Ground-space overlaps and the gap of a qutrit chain with a matrix-product ground state

On an infinite chain with the states |0⟩, |1⟩, |2⟩, Ω has amplitudes ⋯A(s₁)A(s₂)⋯, where
A(0) = [[1,1], [3,1]]
A(1) = [[3,2], [−2,3]]
A(2) = [[1,−2], [2,−1]]
In H = Σhᵢ, each h projects 2 adjacent sites on the kernel of their density matrix in Ω. Bound the bulk gap Δ.

All bounds are rounded outwards (lower ones down, upper ones up). Percentages come from the printed bounds.

The entries of A(s₁)A(s₂) give the 2-site states that occur in Ω:
(1,1): 4|00⟩ + |01⟩ + 3|02⟩ + 9|10⟩ + 5|11⟩ + 7|12⟩ − 5|20⟩ + 7|21⟩ − 3|22⟩
(1,2): 2|00⟩ + 5|01⟩ − 3|02⟩ + 5|10⟩ + 12|11⟩ − 8|12⟩ − |20⟩ − 4|21⟩
(2,1): 6|00⟩ + 7|01⟩ + 5|02⟩ + 7|10⟩ − 12|11⟩ + 4|12⟩ − |20⟩ + 8|21⟩
(2,2): 4|00⟩ + 9|01⟩ − 7|02⟩ + |10⟩ + 5|11⟩ + |12⟩ + |20⟩ + |21⟩ − 3|22⟩
They span 4 of 9 dimensions. Products of length 2 span all 2×2 matrices and 3 sites have exactly 4 zero-energy states. So on any longer stretch those differ only by their end indices, and Ω is the infinite chain's only one.

Lower bounds. Let εₘ be the least nonzero level of m consecutive terms with open ends. Terms more than 1 apart commute, so their products are ≥ 0, and ‖h‖ ≤ 1. Squaring the block and adding its translates, as Knabe did, then gives Δ ≥ (mεₘ − 1)/(m − 1), which no length below makes positive. A semidefinite program also finds a γ for which H² − γH splits into positive m-term pieces and positive distant products, so Δ ≥ γ.
m | largest matrix | εₘ ≥ | unknowns in the program | γ | seconds
2 | 27 | 0.1149 | 15 | fails (≈ −0.32) | 0.01
3 | 81 | 0.0890 | 276 | 0.0285 | 0.07
4 | 243 | 0.0787 | 3003 | 0.0473 | 8
5 | 729 | 0.0708 | – | not run | 0.4

The transfer map E(X) = ΣA(s)XA(s)ᵀ is [[11,5,5,9], [−1,9,−5,9], [−1,−5,9,9], [17,−5,−5,11]] on X₁₁,X₁₂,X₂₁,X₂₂. From (x − 14)(x − 24)(x² − 2x + 108) = 0 its top eigenvalue is λ = 24, with left eigenvector L = [[35,2], [2,27]] and right R = [[5,2], [2,5]]. The next in modulus is 14, so the correlation length is 1.86.

Inner products of n-site ground states are entries of Eⁿ:
E²: [[264,30,30,288], [138,56,−140,126], [138,−140,56,126], [384,10,10,184]]
E³: [[7740,0,0,6084], [3744,1264,−1480,1872], [3744,−1480,1264,1872], [7332,1040,1040,5660]]
They fix δ = ‖G_XY G_YZ − G_XYZ‖, where G projects on the zero-energy states of adjacent stretches X, Y, Z. Following Fannes, Nachtergaele and Werner, cover the chain by blocks XY of m terms, s = |X| = |Z| sites apart. Each is at least εₘ(1 − G), and those projectors add up to an operator with gap at least 1 − 2δ. Averaging over the s placements gives Δ ≥ (s/m)εₘ(1 − 2δ):
2+1+2 sites: δ ≤ 0.85, no bound
2+2+2 sites: δ ≤ 0.458, Δ ≥ (2/3)·0.0890·0.084 ≥ 0.00498
3+2+3 sites: δ ≤ 0.464, Δ ≥ (3/4)·0.0787·0.072 ≥ 0.00424
3+3+3 sites: δ ≤ 0.233, Δ ≥ (3/5)·0.0708·0.534 ≥ 0.0226
Nachtergaele's martingale method instead sorts an excitation by the leftmost site Z at which it leaves the ground space. If YZ has n sites and m terms, X is infinite and δ√n < 1, then Δ ≥ εₘ(1 − δ√n)²/m:
∞+2+1 sites: δ ≤ 0.43, δ√3 ≤ 0.745, Δ ≥ 0.1149·0.255²/2 ≥ 0.00373
∞+3+1 sites: δ ≤ 0.214, δ√4 ≤ 0.428, Δ ≥ 0.0890·0.572²/3 ≥ 0.00970
∞+4+1 sites: δ ≤ 0.109, δ√5 ≤ 0.244, Δ ≥ 0.0787·0.756²/4 ≥ 0.0112
∞+5+1 sites: δ ≤ 0.0623, δ√6 ≤ 0.153, Δ ≥ 0.0708·0.847²/5 ≥ 0.0101

One site has density matrix [[1138,679,190], [679,2131,−488], [190,−488,547]]/3816. A single mode Σₓe^(ikx)(Oₓ − ⟨O⟩)Ω is orthogonal to Ω, so Δ is at most its energy f/S, where f and S are the Fourier sums over all x of ⟨O₀†HOₓ⟩ and of the connected Cₓ = ⟨O₀†Oₓ⟩. Cₓ and S come from unrounded values:
O | ⟨O⟩ | C₀, C₁, C₂ | f | k | S | Δ ≤
|0⟩⟨0| | 0.298 | 0.209, −0.00652, 0.0231 | 0.1668 − 0.01869 cos k | 0 | 0.2403 | 0.617
|0⟩⟨1| | 0.178 | 0.527, 0.0932, 0.00684 | 0.514 + 0.145 cos k | 0 | 0.798 | 0.826
|0⟩⟨2| | 95/1908 | 0.141, −0.0152, 0.00270 | 0.1377 − 0.03091 cos k | 0 | 0.1383 | 0.773
|1⟩⟨0| | 0.178 | 0.267, 0.0932, 0.00684 | 0.1211 + 0.01342 cos k | 0 | 0.5380 | 0.251
|1⟩⟨1| | 0.558 | 0.247, −0.0205, 0.000592 | 0.2710 − 0.07085 cos k | 0 | 0.2135 | 0.938
|1⟩⟨2| | −61/477 | 0.127, 0.0593, 0.0325 | 0.07911 + 0.01210 cos k | 0 | 0.3934 | 0.232
|2⟩⟨0| | 95/1908 | 0.296, −0.0152, 0.00270 | 0.3706 − 0.07943 cos k | 0 | 0.2932 | 0.994
|2⟩⟨1| | −61/477 | 0.542, 0.0593, 0.0325 | 0.670 − 0.0697 cos k | 0 | 0.808 | 0.743
|2⟩⟨2| | 0.143 | 0.123, −0.00492, −0.00120 | 0.1568 − 0.05078 cos k | 0 | 0.1125 | 0.943
Optimizing a plane wave of one tensor that replaces the A's on 1, 2, 3, 4, 5 sites (8, 24, 72, 216, 648 parameters, 1 s) gives Δ ≤ 0.0575, 0.0515, 0.0510, 0.0509, 0.0509 at k = 0.

So 0.0473 ≤ Δ ≤ 0.0509, a width of 7.1% of the upper bound. Overlapping blocks reach 44% of the upper bound, and the martingale method 22%.